A one-dimensional mixture of four Bose gases and one Fermi gas with contact repulsion

Spinless particles fill an infinite line, with ħ = 1, total density 1 and pair potentials λc δ(x − x′). We bound the ground-state energy per particle, E, at λ = 0.02, 0.1, 0.5 and 2.

Species | Density | Mass | c with A | c with B | c with C | c with D | c with E
A (boson) | 0.1 | 1 | 8 | 1 | 2 | 2 | 5
B (boson) | 0.1 | 2 | 1 | 5 | 2 | 4 | 0
C (boson) | 0.6 | 1 | 2 | 2 | 2 | 4 | 2
D (boson) | 0.1 | 2 | 2 | 4 | 4 | 6 | 6
E (fermion) | 0.1 | 1.25 | 5 | 0 | 2 | 6 | –

Bounds on E and e(γ) are rounded outwards (lower ones down, upper ones up). Gaps come from the printed numbers.

A Lieb–Liniger gas of density n, inverse mass μ and coupling g has the energy density μn³e(γ)/2, with γ = g/(μn). Here e rises from γ at weak coupling to π²/3, and is enclosed from its integral equation, at the unrounded γ. The lowest state of any symmetry is bosonic, so this is a lower bound for any set of species that share μ and g. Split H into such pieces, where the μ's of those that hold a species add to at most its 1/mass, and the g's of those that hold a pair to at most its λc. The pieces' energies add to a lower bound. Like fermions never meet, so their coupling counts as ∞.

λ | Piece | n | μ | g | γ | e(γ) ≥ | Energy
0.02 | ABCD | 0.9 | 0.22 | 0.02 | 0.101 | 0.08804 | 0.00706
0.02 | ACDE | 0.9 | 0.16 | 0.02 | 0.139 | 0.1181 | 0.00689
0.02 | AE | 0.2 | 0.17 | 0.08 | 2.35 | 1.166 | 0.00079
0.02 | BD | 0.2 | 0.09 | 0.051 | 2.83 | 1.307 | 0.00047
0.02 | DE | 0.2 | 0.029 | 0.0286 | 4.93 | 1.757 | 0.00020
0.02 | A | 0.1 | 0.45 | 0.04 | 0.889 | 0.5835 | 0.00013
0.02 | B | 0.1 | 0.19 | 0.029 | 1.53 | 0.8729 | 0.00008
0.02 | D | 0.1 | 0.001 | 0.0004 | 4.00 | 1.584 | 8×10⁻⁷
0.02 | E | 0.1 | 0.441 | ∞ | ∞ | 3.289 | 0.00073
So E ≥ 0.0163. Unused coupling: BC 0.02, BD 0.009, CD 0.04, CE 0.02, DE 0.0714.
0.1 | ABCD | 0.9 | 0.25 | 0.1 | 0.444 | 0.3313 | 0.03019
0.1 | ACDE | 0.9 | 0.248 | 0.1 | 0.448 | 0.3336 | 0.03016
0.1 | AE | 0.2 | 0.48 | 0.4 | 4.17 | 1.618 | 0.00311
0.1 | A | 0.1 | 0.022 | 0.2 | 90.9 | 3.149 | 0.00003
0.1 | B | 0.1 | 0.25 | 0.4 | 16.0 | 2.608 | 0.00033
0.1 | D | 0.1 | 0.002 | 0.4 | 2000 | 3.283 | 3×10⁻⁶
0.1 | E | 0.1 | 0.072 | ∞ | ∞ | 3.289 | 0.00012
So E ≥ 0.0639. Unused coupling: BC 0.1, BD 0.3, CD 0.2, CE 0.1, DE 0.5.
0.5 | ABCD | 0.9 | 0.26 | 0.33 | 1.41 | 0.8251 | 0.0782
0.5 | ACDE | 0.9 | 0.24 | 0.31 | 1.44 | 0.8355 | 0.0731
0.5 | ABC | 0.8 | 0.239 | 0.167 | 0.873 | 0.5755 | 0.0352
0.5 | ACE | 0.8 | 0.261 | 0.186 | 0.891 | 0.5844 | 0.0390
0.5 | B | 0.1 | 0.001 | 2.003 | 20000 | 3.288 | 2×10⁻⁶
0.5 | E | 0.1 | 0.299 | ∞ | ∞ | 3.289 | 0.0005
So E ≥ 0.226. Unused coupling: AA 3.007, AB 0.003, AC 0.007, AD 0.36, AE 2.004, BC 0.503, BD 1.67, CC 0.007, CD 1.36, CE 0.504, DD 2.36, DE 2.69.
2 | ABCD | 0.9 | 0.29 | 1.4 | 5.36 | 1.826 | 0.1930
2 | ACDE | 0.9 | 0.21 | 1 | 5.29 | 1.815 | 0.1389
2 | ABC | 0.8 | 0.198 | 0.6 | 3.79 | 1.539 | 0.0780
2 | ACE | 0.8 | 0.302 | 0.98 | 4.06 | 1.595 | 0.1233
2 | B | 0.1 | 0.012 | 8 | 6670 | 3.287 | 0.00002
2 | E | 0.1 | 0.288 | ∞ | ∞ | 3.289 | 0.0005
So E ≥ 0.533. Unused coupling: AA 12.02, AC 0.02, AD 1.6, AE 8.02, BC 2, BD 6.6, CC 0.02, CD 5.6, CE 2.02, DD 9.6, DE 11.

From above, a group of species shares one Lieb–Liniger wavefunction, with μ averaged over its particles and g over its pairs. Groups that overlap are independent, and add the mean field λc n n′ for each two of their species. Separate domains divide the line; n is then the density inside one, and its energy is weighted by its share.

λ | Group | Domain (share) | n | μ | g | γ | e(γ) ≤ | Energy
0.02 | A | 1 (0.86) | 5/43 | 1 | 0.16 | 1.38 | 0.8107 | 0.00055
0.02 | BC | 1 (0.86) | 35/43 | 13/14 | 101/2450 | 0.0545 | 0.04934 | 0.01062
0.02 | E | 1 (0.86) | 5/43 | 0.8 | ∞ | ∞ | 3.290 | 0.00178
0.02 | D | 2 (0.14) | 5/7 | 0.5 | 0.12 | 0.336 | 0.2607 | 0.00333
Mean field adds 0.00698, so E ≤ 0.0233.
0.1 | A | 1 (0.25) | 0.4 | 1 | 0.8 | 2.00 | 1.051 | 0.00841
0.1 | D | 1 (0.25) | 0.4 | 0.5 | 0.6 | 3.00 | 1.353 | 0.00541
0.1 | BC | 2 (0.75) | 14/15 | 13/14 | 101/490 | 0.238 | 0.1923 | 0.05444
0.1 | E | 2 (0.75) | 2/15 | 0.8 | ∞ | ∞ | 3.290 | 0.00234
Mean field adds 0.02400, so E ≤ 0.0946.
0.5 | AC | 1 (0.68) | 35/34 | 1 | 52/49 | 1.03 | 0.6543 | 0.2427
0.5 | B | 2 (0.2) | 0.5 | 0.5 | 2.5 | 10.0 | 2.311 | 0.0144
0.5 | E | 2 (0.2) | 0.5 | 0.8 | ∞ | ∞ | 3.290 | 0.0329
0.5 | D | 3 (0.12) | 5/6 | 0.5 | 3 | 7.20 | 2.065 | 0.0359
So E ≤ 0.326.
2 | AC | 1 (0.74) | 35/37 | 1 | 208/49 | 4.49 | 1.680 | 0.5262
2 | B | 2 (0.15) | 2/3 | 0.5 | 10 | 30.0 | 2.894 | 0.0322
2 | E | 2 (0.15) | 2/3 | 0.8 | ∞ | ∞ | 3.290 | 0.0585
2 | D | 3 (0.11) | 10/11 | 0.5 | 12 | 26.4 | 2.846 | 0.0588
So E ≤ 0.676.

Method | λ = 0.02 | λ = 0.1 | λ = 0.5 | λ = 2
E ≥, pieces of one species (0.04 s per λ) | 0.0087 | 0.0315 | 0.104 | 0.220
E ≥, pieces of up to two species (0.2 s) | 0.0121 | 0.0459 | 0.153 | 0.332
E ≥, pieces of up to three species (0.3 s) | 0.0144 | 0.0567 | 0.202 | 0.461
E ≥, pieces of up to four species (0.3 s) | 0.0163 | 0.0639 | 0.226 | 0.533
E ≥, pieces of up to five species (0.3 s) | 0.0163 | 0.0639 | 0.226 | 0.533
E ≤, all independent | 0.0244 | 0.1096 | 0.495 | 1.781
E ≤, one group | 1.4476 | 1.4476 | 1.448 | 1.448
E ≤, all apart | 0.0456 | 0.1475 | 0.430 | 0.850
E ≤, best grouping | 0.0233 | 0.0946 | 0.326 | 0.676
best gap/upper bound | 30% | 32% | 31% | 21%